The dipole moment μ_z of isodiazene from energy bounds alone

Isodiazene, H₂NN, is planar (yz), with N–N′ in that order along the twofold axis z. It has N–H = 1.06 Å, N–N′ = 1.21 Å and ∠HNN′ = 125°. Ĥ is the Coulomb Hamiltonian of 10 electrons (6 more are frozen) in 9 orbitals: 4a₁² 1b₂² 5a₁² 1b₁² 2b₂² of Hartree–Fock (RHF) in cc-pVDZ, and the span of their 4 most occupied MP2 natural virtuals. Its rounded integrals define a finite-basis problem, not the continuum one. Energies are in mEh, with totals counted from E(RHF) = −109.974 Eh. The Fock levels are 4a₁ −936 (52% on N), 1b₂ −730 (56% on N), 5a₁ −573 (83% on N′), 1b₁ −537 (75% on N), 2b₂ −346 (82% on N′), 2b₁ 293 (73% on N′), 6a₁ 602 (62% on H), 3b₂ 657 (49% on H) and 7a₁ 932 (54% on N′). Percentages are uncertified weights of orbitals on sets of like atoms and, below, of vectors in excitations i → a of the RHF determinant (only the largest are listed).

ψ is the lowest of 1408 ¹A₁ states (in C₂v), and A is the dipole moment μ_z, Σqz over all charges q, about the centre of nuclear charge (in D). Operators are projected on these states. Enclose ⟨A⟩ in ψ from the concavity of the lowest energy of Ĥ + λA, using a sharp floor under the second level and these trial states, found anew at each λ in fixed orbitals: Ritz vectors in the Hartree–Fock determinant's Krylov spaces. Bounds are rounded outwards. Widths are taken from the printed bounds; other table entries, intermediate steps and diagnostics use unrounded values.

As exceptions, the worked example's bounds on ⟨A⟩, its δ, each λ* and ratios quoted in the text come from the printed numbers. The Ritz bound U is rounded up, and Temple's L down.

Shell by shell, RHF gives −2.567 (frozen electrons) + 2×2.127 (4a₁) + 2×2.361 (1b₂) − 2×3.781 (5a₁) + 2×0.790 (1b₁) − 2×1.924 (2b₂) ≈ −3.42. A's spectrum lies between A₋ = −26.8 and A₊ = 29.8. With ψ as a trial state, the lowest ¹A₁ level of Ĥ + λ(A + 3.4) obeys E₀(λ) ≤ E₀(0) + λ(⟨A⟩ + 3.4). So ⟨A⟩ is enclosed by a Ritz bound U ≥ E₀(0) and Temple's L = E − σ²/(β − E) ≤ E₀(±λ), where E and σ are a trial state's mean energy and spread. β is the second level (at λ = 0, 81% 2b₂² → 2b₁²) rounded down, and is proved by an untimed Cholesky factorization after lifting the lowest state. λ is in mEh per D.

Krylov 6 (6 functions) has U = −102.80. At λ = 10, L = −106.814 − 38.217²/(344 + 106.814) ≈ −110.06, so ⟨A⟩ ≥ −3.4 + (−110.06 + 102.80)/10 ≈ −4.2. At λ = −10, L = −104.350 − 26.849²/(324 + 104.350) ≈ −106.04, so ⟨A⟩ ≤ −3.4 + (−102.80 + 106.04)/10 ≈ −3.0.
λ | E | σ | β | L | ⟨A⟩
−50 | −165.12 | 43.5 | 221 | −170.03 | ≤ −2.0
−20 | −111.40 | 26.4 | 306 | −113.07 | ≤ −2.8
−10 | −104.35 | 26.8 | 324 | −106.04 | ≤ −3.0
−5 | −102.89 | 28.7 | 332 | −104.78 | ≤ −3.0
−2 | −102.67 | 30.2 | 335 | −104.76 | ≤ −2.4
0 | −102.80 | 31.4 | 337 | −105.05 | –
2 | −103.16 | 32.7 | 339 | −105.58 | ≥ −4.8
5 | −104.11 | 34.7 | 342 | −106.81 | ≥ −4.3
10 | −106.81 | 38.2 | 344 | −110.06 | ≥ −4.2
20 | −116.41 | 45.4 | 344 | −120.90 | ≥ −4.4
50 | −178.49 | 67.7 | 297 | −188.12 | ≥ −5.2

Summed over excited states, the uncertified curvature −E₀″(0) is χ = 2×1.45²/501 (65% 1b₁ → 2b₁) + 2×2.20²/663 (57% 2b₂ → 3b₂) + 2×1.41²/782 (57% 5a₁ → 6a₁) + 2×3.03²/1092 (40% 5a₁ → 7a₁) + … ≈ 0.0562. If the uncertainty δ = U − L(0) = 2.25 and χ stayed constant, ±λ would give a width of 2δ/λ + χλ, which is least, 1.0, at λ* = √(4.50/0.0562) ≈ 8.9. Of the actual 1.2, rounding aside, about 54% comes from curvature, 37% from the errors of L and the rest from the error of U. Upper bounds E cannot replace L: doing so at λ = ±0.2 would claim [−3.528, −3.517], and miss the true −3.538.

For each trial space, trying round λ in a range set by λ*, the excitation gap and A's spread, and with the width in units of 0.117, the distance from RHF's −3.421 to the uncertified true −3.538:
trial | dimension | ms each | δ | λ* | best λ tried | lower | upper | width
RHF | 1 | <0.1 | 600 | 150 | ±50 | −23 | 23 | 390
Krylov 2 | 2 | 2 | 71 | 50 | ±50 | −7.7 | 1.3 | 77
Krylov 4 | 4 | 4 | 9.2 | 18 | ±20 | −4.9 | −2.4 | 21
Krylov 6 | 6 | 5 | 2.2 | 8.9 | ±10 | −4.2 | −3.0 | 10
Krylov 8 | 8 | 7 | 0.41 | 3.8 | ±5 | −3.77 | −3.32 | 3.8
Krylov 12 | 12 | 9 | 0.0048 | 0.41 | ±0.5 | −3.563 | −3.514 | 0.42
Krylov 16 | 16 | 12 | 5.6×10⁻⁵ | 0.045 | ±0.05 | −3.5408 | −3.5357 | 0.044

From Krylov 6 to Krylov 16, δ shrinks 39000-fold and the width 240-fold. The RHF value, −3.42134, is first excluded by Krylov 12, and Krylov 16 proves that correlation in this space lowers ⟨A⟩ by 0.1143 to 0.1195 D. ⟨A⟩ is negative, as Krylov 4 is the first to prove. Of the uncertified shift, −0.117, changes of occupation (chiefly 5a₁ −0.022, 1b₁ −0.051, 2b₂ −0.020, 2b₁ +0.059 and 3b₂ +0.028) supply 0.028. The other −0.145 is off-diagonal, A_pq times the density matrix, with its largest terms from 1b₁–2b₁ (2×2.43×(−0.0763) ≈ −0.37), 2b₂–3b₂ (2×2.14×0.0578 ≈ 0.25) and 5a₁–7a₁ (2×1.61×0.0194 ≈ 0.062).

Varying N–N′, with new orbitals, Krylov 16 gives:
N–N′ | RHF value | β − U | δ | λ | lower | upper
1.10 Å | −3.25 | 501 | 4.2×10⁻⁵ | ±0.05 | −3.2591 | −3.2548
1.21 Å | −3.42 | 440 | 5.6×10⁻⁵ | ±0.05 | −3.5408 | −3.5357
1.30 Å | −3.35 | 410 | 0.00011 | ±0.05 | −3.5674 | −3.5597

So ⟨A⟩ falls at each step from 1.10 Å to 1.30 Å.